The Hartree–Fock weight in cinnoline, from energy moments

Cinnoline, C₈H₆N₂, has the SMILES c1ccc2nnccc2c1, whose order numbers its heavy atoms. It is held planar, with these (y, z) in Å: C1 (−0.40, −2.16), C2 (1.02, −2.07), C3 (1.64, −0.85), C4 (0.87, 0.34), N5 (1.54, 1.54), N6 (0.87, 2.66), C7 (−0.49, 2.64), C8 (−1.24, 1.49), C9 (−0.56, 0.26), C10 (−1.17, −1.02). Hydrogens lie on the outer bisectors, with C–H = 1.09 Å. Ĥ is the Coulomb Hamiltonian of 8 of its 10 valence π electrons (60 electrons in all are frozen) in 8 orbitals: π₂² π₃² π₄² π₅² of Hartree–Fock (RHF) in 6-31G, and the lowest 4 of the 5 virtual π combinations closest to the STO-3G space. Its rounded integrals define a finite-basis problem, not the continuum one. Energies are in mEh, with totals counted from E(RHF) = −415.121 Eh. The Fock levels are π₂ −497 (18% each on C1 and N6), π₃ −431 (28% on C8), π₄ −360, π₅ −325, π₆ 118 (24% on N5), π₇ 172 (22% on C7), π₈ 253 (23% on C10) and π₉ 334. Percentages are uncertified weights of orbitals on atoms and, below, of vectors in excitations i → a of the RHF determinant (only the largest are listed).

ψ is the lowest of 1764 ¹A′ states (in Cs), with energy E₀. Bound w = |⟨Φ|ψ⟩|², for the RHF determinant Φ, from its Lanczos coefficients a_k (diagonal) and b_k, which encode its energy moments, and a sharp floor under the second level. Bounds are rounded outwards. Widths are taken from the printed bounds; other table entries, intermediate steps and diagnostics use unrounded values.

As exceptions, (V/D)², the share of the variance and the share of the slack come from the printed numbers.

The second ¹A′ level (35% π₄ → π₆), rounded down, is β = 160. A verified Cholesky factorization of Ĥ − β plus a rank-one term proves that only ψ lies below it (this step needs the whole matrix, and is not timed below). So w is Φ's whole weight below 160. These are the heaviest excitations in ψ, each with the norm V and mean energy D of its part of ĤΦ, and the first-order weight (V/D)² (all uncertified):
excitation | coupling V | energy D | (V/D)² | weight in ψ
π₄ π₅ → π₆ π₇ | 78 | 693 | 0.013 | 0.013
π₃ π₅ → π₆ π₈ | 67 | 858 | 0.0061 | 0.010
π₅² → π₆² | 48 | 557 | 0.0074 | 0.0099
π₄² → π₇² | 57 | 661 | 0.0074 | 0.0073
π₃ π₄ → π₇ π₈ | 62 | 862 | 0.0052 | 0.0056

Their V² make up 33% of the variance, b₁² = 247.71². With a₁ = 0, Cantelli's inequality gives w ≥ 160²/(160² + 247.71²) ≈ 0.294. Next, a₂ = 825.39, so the Ritz values are 412.695 ∓ √(412.695² + 247.71²) = −68.63 and 894.02. As E₀ is below the first, averaging (Ĥ − 894.02)² in Φ gives w ≤ (247.71² + 894.02²)/962.65² ≈ 0.929 (Gauss). For the other side, the pivots of the Lanczos matrix minus β start from d₁ = −160, with d₂ = 825.39 − 160 + 247.71²/160 = 1048.9. Closing the chain with a* = β + b₂²/d₂ = 160 + 403.67²/1048.9 = 315.4 makes β an eigenvalue, with the levels −110.8, 160 and 1091.5 (Gauss–Radau) and the lowest eigenvector (1, −0.4473, 0.4237). No spectrum with these moments has less weight below β (Chebyshev–Markov–Stieltjes), so w ≥ 1/(1 + 0.4473² + 0.4237²) ≈ 0.724.

Repeating this for 9 steps (10 ms to find a_k and b_k), the lowest levels also enclose E₀ (Lehmann, Ritz). The last column uses the uncertified w = 0.8887:
k | a_k | b_k | d_k | a* | E₀ ≥ | E₀ ≤ | w ≥ | w ≤ | width/(1 − w)
1 | 0 | 248 | −160 | −224 | −383.6 | 0 | 0.294 | 1 | 6.3
2 | 825 | 404 | 1049 | 315 | −110.8 | −68.6 | 0.724 | 0.929 | 1.8
3 | 1329 | 621 | 1014 | 541 | −86.7 | −77.9 | 0.844 | 0.904 | 0.54
4 | 1550 | 744 | 1010 | 708 | −82.5 | −80.0 | 0.874 | 0.894 | 0.18
5 | 1861 | 785 | 1154 | 695 | −81.27 | −80.63 | 0.8841 | 0.8905 | 0.058
6 | 1931 | 883 | 1236 | 791 | −80.97 | −80.78 | 0.8872 | 0.8894 | 0.020
7 | 1856 | 877 | 1064 | 883 | −80.892 | −80.831 | 0.88814 | 0.88893 | 0.0071
8 | 2076 | 902 | 1193 | 842 | −80.867 | −80.847 | 0.88847 | 0.88876 | 0.0026
9 | 2116 | 942 | 1274 | 856 | −80.8583 | −80.8523 | 0.888596 | 0.888694 | 0.00088

At k = 3, 74% of the slack is in the lower bound, whose spectrum puts 0.085 at 160. The true second level has 4.8×10⁻⁵, and the heaviest excited levels have 0.0067 at 338 (19% π₅² → π₆²), 0.010 at 445 (27% π₄ π₅ → π₆ π₇) and 0.0050 at 454 (23% π₃ → π₉), uncertified. Lowering β to 40 or −33 would leave w ≥ 0.731 or 0.360. Knowing E₀ = −80.85 would give Eckart's w ≥ 160/240.85 ≈ 0.664, and Gordon's w ≤ 1/(1 + (80.85/247.71)²) ≈ 0.904, and then [0.860, 0.893] at k = 2, [0.8823, 0.8896] at k = 3 and [0.8869, 0.8890] at k = 4.